Weighted clusters for a compass-type model on the rutile net, K = (1, 1)

Spins 1/2 with Pauli matrices σ = (X, Y, Z) sit on the infinite rutile net (six- and three-coordinated sites). Its 3D cell has six sites (A1, A2, B1 to B4), and B1(−1,1,0) is B1 shifted by (−1,1,0) cells. Each cell's twelve bonds form two symmetry classes:
class 1, K₁ = 1: x-bonds A1–B2, A1–B4, A2–B1(−1,1,0), A2–B3 (making three-site paths)
class 2, K₂ = 1: y-bonds A1–B1(0,0,−1), A1–B3, A2–B2(0,1,1), A2–B4(−1,0,0); z-bonds A1–B1, A1–B3(0,0,−1), A2–B2(0,1,0), A2–B4(−1,0,1) (making one-dimensional strands)
H = Σ K σᵞᵢσᵞⱼ counts each bond once. Here γ is the bond's own axis. Bound the ground-state energy per site, e.

Bounds are rounded outwards (lower ones down, upper ones up). Gaps and percentages come from the printed numbers.

Let k₁, k₂ be the means of ⟨σᵞσᵞ⟩ over each class. Then e = (2/3)k₁ + (4/3)k₂. A symmetry that permutes the bonds' axes permutes X, Y and Z with them, by a rotation that includes time reversal if the permutation is odd. A site's half of its bonds splits by axis into anticommuting sums, with norms (1, 1, 1) at A1 and (0.5, 0.5, 0.5) at B1. Their squares add, so e ≥ −(1/3)√(1² + 1² + 1²) − (2/3)√(0.5² + 0.5² + 0.5²) ≥ −1.1548.

Any state bounds e from above. These repeat a unit along the given cell vectors, perhaps with commuting or disjoint gates on top, so that interval arithmetic can evaluate them on the infinite lattice.
optimized unit | repeated by | e ≤
six unentangled spins | (1,0,0) (0,1,0) (0,0,1) | −0.6666
six spins with 12 commuting gates exp(−iθSᶻSᶻ), one a bond, in local axes | (1,0,0) (0,1,0) (0,0,1) | −0.8672
one 15-site and one 9-site cluster | (1,0,2) (1,0,−2) (0,1,0) | −0.8306
one 12-site cluster joined by three 4-site gates | (1,0,0) (0,1,1) (0,1,−1) | −0.8960

For Anderson's cluster bound, spread one cell's total couplings, 4 for k₁ and 8 for k₂, over the matching terms in a cluster, to make an operator W. Averaged over its symmetry copies, ⟨W⟩ = 6e in the ground state, so e ≥ λ/6 for its lowest eigenvalue λ. The weights can be tuned, and other terms added with weights that cancel over equivalent places, since neither changes that average. These are six of 47 clusters tried with tuned weights, each the best trade-off of bound and simplicity in its size range, except V, picked as a weaker contrast:
I, A1 with three of its six neighbours: A1, B2, B1, B1(0,0,−1)
II, a class-2 bond with five of its seven neighbours: A1, B1(0,0,−1), B3(0,0,−1), A1(0,0,−1), B2, B4, B1
III, a class-2 bond with six of its seven neighbours and one further site: A1, B1(0,0,−1), B3(0,0,−1), A1(0,0,−1), B2, B1, A2(1,−1,−1), B3, A1(0,0,1)
IV, a hexagon with five of its 14 neighbours: A1, B1, A1(0,0,1), B4(0,0,1), A2(1,0,0), B4, A2(1,0,1), A2(1,0,−1), B2(1,1,0), B2(1,1,1), B3(1,0,0)
V, A1 with four of its six neighbours and six further sites: A1, B1, B3, B1(0,0,−1), B3(0,0,−1), A1(0,0,1), A1(0,0,−1), A2, A2(0,0,−1), A2(1,−1,0), A2(1,−1,−1)
VI, a hexagon with six of its 14 neighbours: A1, B1, A1(0,0,1), B4(0,0,1), A2(1,0,0), B4, A2(1,0,1), A2(1,0,−1), B2(1,1,0), B2(1,1,1), B3(1,0,0), A2(1,−1,0)

The table has certified lower bounds on e, with the number of free weights in brackets. The gap is from a row's best bound to the best trial state's energy, relative to that energy's magnitude, 0.8960.
cluster | sites | bonds by class | equal weights | tuned weights | added pair terms | added four-site terms | gap | seconds
I | 4 | 1+2 | −1.1548 | none free | none free | none free | 29% | <0.1
II | 7 | 2+5 | −1.2395 | −1.1339 (5) | −1.1339 (35) | not run | 27% | 0.2
III | 9 | 2+8 | −1.2242 | −1.0799 (8) | −1.0593 (66) | not run | 18% | 5
IV | 11 | 3+10 | −1.1695 | −1.0587 (5) | −1.0587 (34) | not run | 18% | 3
V | 11 | 4+8 | −1.1314 | −1.1275 (1) | −1.1275 (10) | not run | 26% | 0.9
VI | 12 | 4+10 | −1.1640 | −1.0571 (6) | −1.0571 (41) | not run | 18% | 11
On VI, tuned weights close 40% of the gap from −1.1640 and added pair terms none. The 9 sites of III beat the 11 of V by 0.0682.

Number the sites of VI from 1 to 12. Each row's terms share its weight evenly.
for | terms | equal weight | mean in a ground state of that W | tuned weight
k₁ | 1–6, 3–4 | 2 | −0.753 | 1.5
k₁ | 2–12 | 1 | −0.815 | 0.2
k₁ | 5–11 | 1 | −0.659 | 2.3
k₂ | 1–2, 2–3 | 1.6 | −0.398 | 0.5
k₂ | 4–5, 5–6 | 1.6 | −0.377 | 3.8
k₂ | 4–7, 6–8 | 1.6 | −0.458 | 1.3
k₂ | 5–9, 5–10 | 1.6 | −0.429 | 2.4
k₂ | 7–10, 8–9 | 1.6 | −0.841 | 0
Equal weights let k₂ be −0.841 on 7–10 but −0.377 on the equivalent 4–5. Tuning gives these two terms the weights 0 and 1.9, and both means become −0.515 in a mixture of the tuned W's lowest states. With these rounded weights, interval Cholesky factorization proves W ≥ −6.3433, so e ≥ −1.0573. The table's −1.0571 comes from a separate certificate, with the weights tuned to seven decimals.

The best lower bound is the table's entry for VI with tuned weights, whose certificate isn't printed. So −1.0571 ≤ e ≤ −0.8960, which is 0.2294 to 0.3905 below the unentangled state's −0.6666. Diagonalizing 12 sites with periods (1,0,0) (0,1,0) (0,0,2) gives an uncertified −0.9410.
uncertified mean | optimum of cluster VI | best trial state | difference × coefficient in e
k₁ | −0.5549 | −0.6426 | −0.0585
k₂ | −0.5153 | −0.3507 | 0.2195
The last column adds up to 0.1610, which differs from cluster VI's gap of 0.1611 owing to rounding.

Retuning cluster IV, without added terms, at other values of K₂ gives these bounds, beside its uncertified means:
K₂ | e ≥ | k₁ | k₂
0.25 | −0.6910 | −0.96 | −0.15
0.5 | −0.7709 | −0.84 | −0.32
0.75 | −0.8992 | −0.69 | −0.44
1.25 | −1.2363 | −0.48 | −0.55
1.5 | −1.4233 | −0.42 | −0.57
2 | −1.8117 | −0.35 | −0.59
Used as a trial state at another K₂, the original ground state has energy e + ((4/3)k₂)(K₂ − 1), which can't be below that row's bound. Since e ≤ −0.8960, K₂ = 2 gives k₂ ≥ (−1.8117 + 0.8960)/(4/3) ≥ −0.687 and K₂ = 0.25 gives k₂ ≤ (−0.6910 + 0.8960)/(−1) ≤ −0.205.